Heat-bath dynamics of the paths of a 4-state Markov chain

A doubly infinite sequence of the letters a, b, c, d is a stationary Markov chain, whose transition matrix is [[2,1,1,0], [2,1,0,1], [2,1,1,0], [1,3,0,0]]/4. At rate 1 each site is redrawn given all the others. Bound the generator's gap Δ in equilibrium.

All bounds are rounded outwards (lower ones down, upper ones up). The percentage width comes from the printed bounds.

Minus the generator is H = Σhᵢ, with projectors hᵢ = 1 − (conditional average over site i). In each context, with a dot for that site, the odds of a:b:c:d are
2:1:1:0 in a·a a·b c·a c·b
2:0:1:0 in a·c c·c
4:2:0:1 in b·a
2:1:0:3 in b·b
1:3:0:0 in d·a d·b
Elsewhere its value is forced.
The moves connect all fillings of 2 or more sites, so only constants are invariant.

Path coupling gives Δ ≥ κ if a one-site difference between two copies always heals faster, by κ, than it spreads. The same update rule extends to forbidden configurations, so the copies may pass through those. The difference heals at rate 1, and spreads at the total variation by which it shifts a neighbour's law. When the site beyond is a, b, c, d, that is:
difference | left | right | worst total
a/b | 0, 5/14, 0, 0 | 1/4, 1/2, 1/3, 0 | 6/7
a/c | 1/4, 3/7, 1/4, 3/4 | 0, 0, 0, 0 | 3/4
a/d | 3/4, 5/7, 3/4, 1/4 | 1/2, 1/2, 1/3, 0 | 5/4
b/c | 1/4, 2/3, 1/4, 3/4 | 1/4, 1/2, 1/3, 0 | 5/4
b/d | 3/4, 5/6, 3/4, 1/4 | 13/28, 7/12, 0, 0 | 17/12
c/d | 1, 1, 1, 1 | 1/2, 1/2, 1/3, 0 | 3/2
So κ = 1 − 3/2 = −1/2, which fails.

H² is H plus anticommutators, and only nearby ones can be negative. They obey {hᵢ,hⱼ} ≥ −c(hᵢ + hⱼ), with c the largest canonical correlation below 1 between the two sites, given the rest. The leading cases, one for each nonzero value:
context | joint weights | c²
a··a | [[8,4,4,0], [4,2,0,1], [4,2,2,0], [0,0,0,0]] | 19/112
a··b | [[4,2,2,0], [2,1,0,3], [2,1,1,0], [0,0,0,0]] | 7/16
a··c | [[4,0,2,0], [2,0,0,0], [2,0,1,0], [0,0,0,0]] | 1/12
b··a | [[8,4,4,0], [4,2,0,1], [0,0,0,0], [2,6,0,0]] | 4704x² − 1804x + 169 = 0, x = 0.221
b··b | [[4,2,2,0], [2,1,0,3], [0,0,0,0], [1,3,0,0]] | 2016x² − 1316x + 191 = 0, x = 0.435
b··c | [[4,0,2,0], [2,0,0,0], [0,0,0,0], [1,0,0,0]] | 1/7
d··a | [[4,2,2,0], [12,6,0,3], [0,0,0,0], [0,0,0,0]] | 25/112
d··b | [[2,1,1,0], [6,3,0,9], [0,0,0,0], [0,0,0,0]] | 5/16
d··c | [[2,0,1,0], [6,0,0,0], [0,0,0,0], [0,0,0,0]] | 6²/(3·6·8·1) = 1/4
So c ≤ 0.662: H² ≥ (1 − 2c)H has coefficient −0.324 and fails.

The transfer matrix on a, b, c, d is [[2,1,1,0], [2,1,0,1], [2,1,1,0], [1,3,0,0]]/4. From x(x − 1)(8x² − 1) = 0 its top eigenvalue is 1, with left vector (27, 16, 9, 4) and right (1, 1, 1, 1). So P(aa) = 27/112, P(ab) = 27/224, P(ac) = 27/224, P(ba) = 1/7, P(bb) = 1/14, P(bd) = 1/14, P(ca) = 9/112, P(cb) = 9/224, P(cc) = 9/224, P(da) = 1/56, P(db) = 3/56.

Upper bounds. A test function Σₓe^(ikx)uₓ gives Δ ≤ f/S, its Dirichlet form over its variance, per site. Below, [w] is 1 where the string w occurs and 0 elsewhere. For u = [b] − [d] at k = π, f sums probability × rate × |change|² over one direction of each move that contributes: (c→b)a 9/112 × 1/4 × 1; (c→b)b 9/224 × 1/4 × 1; (d→a)a 1/56 × 4/7 × 1; (d→a)b 3/56 × 1/3 × 1; (d→b)a 1/56 × 2/7 × 4; (d→b)b 3/56 × 1/6 × 4; a(b→a)a 27/448 × 1/2 × 1; a(b→a)b 27/896 × 1/2 × 1; b(b→a)a 1/28 × 4/7 × 1; b(b→a)b 1/56 × 1/3 × 1; c(b→a)a 9/448 × 1/2 × 1; c(b→a)b 9/896 × 1/2 × 1; d(b→a)a 3/112 × 1/4 × 1; d(b→a)b 3/224 × 1/4 × 1. S is the Fourier sum of the covariances at all distances. The best few distinct bounds from each length of string, with k the best multiple of π/2 or π/3 for each u:
u | mean | covariance at distance 0, 1, … | k | S | f | Δ ≤
[d] | 1/14 | 13/196, −1/196, 13/1568 | π | 19/196 | 33/784 | 33/76
[b] − [c] | 1/8 | 193/448, 25/448, 41/896 | 0 | 297/448 | 0.3183 | 0.481
[b] − [d] | 3/14 | 61/196, −39/392, 61/1568 | π | 123/196 | 1985/9408 | 0.337
[c] − [d] | 5/56 | 703/3136, 101/3136, 33/1568 | 0 | 0.346 | 999/6272 | 0.461
[bd] | 1/14 | 13/196, −1/196, 13/1568 | π | 19/196 | 33/784 | 33/76
[db] | 3/56 | 159/3136, −9/3136, 45/6272 | π | 33/448 | 33/896 | 1/2
Optimizing u on 2, 3, 4, 5 sites (7, 21, 60, 173 parameters, 0.1 s) gives Δ ≤ 0.288, 0.274, 0.2723, 0.2720 at k = 0.

Lower bounds. Let εₘ be the least nonzero level of m consecutive terms with the worst fixed boundary. Terms more than 1 apart commute, so their products are ≥ 0, and ‖h‖ ≤ 1. Squaring the block and adding its translates, as Knabe did, then gives Δ ≥ (mεₘ − 1)/(m − 1). Gosset and Mozgunov's weights j(m + 1 − j) on the terms give (35/32)(ε₅ − 1/7) at m = 5. A semidefinite program also finds a γ for which H² − γH splits into positive m-term pieces and positive distant products, so Δ ≥ γ.
m | largest matrix | εₘ ≥ | that boundary | Knabe | Gosset–Mozgunov | unknowns in the program | γ | seconds
2 | 9 | 0.3385 | a…b | none | none | 22 | fails (≈ −0.018) | 0.05
3 | 26 | 0.2843 | b…b | none | none | 269 | 0.222 | 0.2
4 | 75 | 0.2782 | d…b | 0.0376 | 0.0930 | 2477 | 0.2625 | 5
5 | 216 | 0.2659 | b…b | 0.0823 | 0.134 | – | not run | 0.2

So 0.2625 ≤ Δ ≤ 0.2720, a width of 3.5% of the upper bound.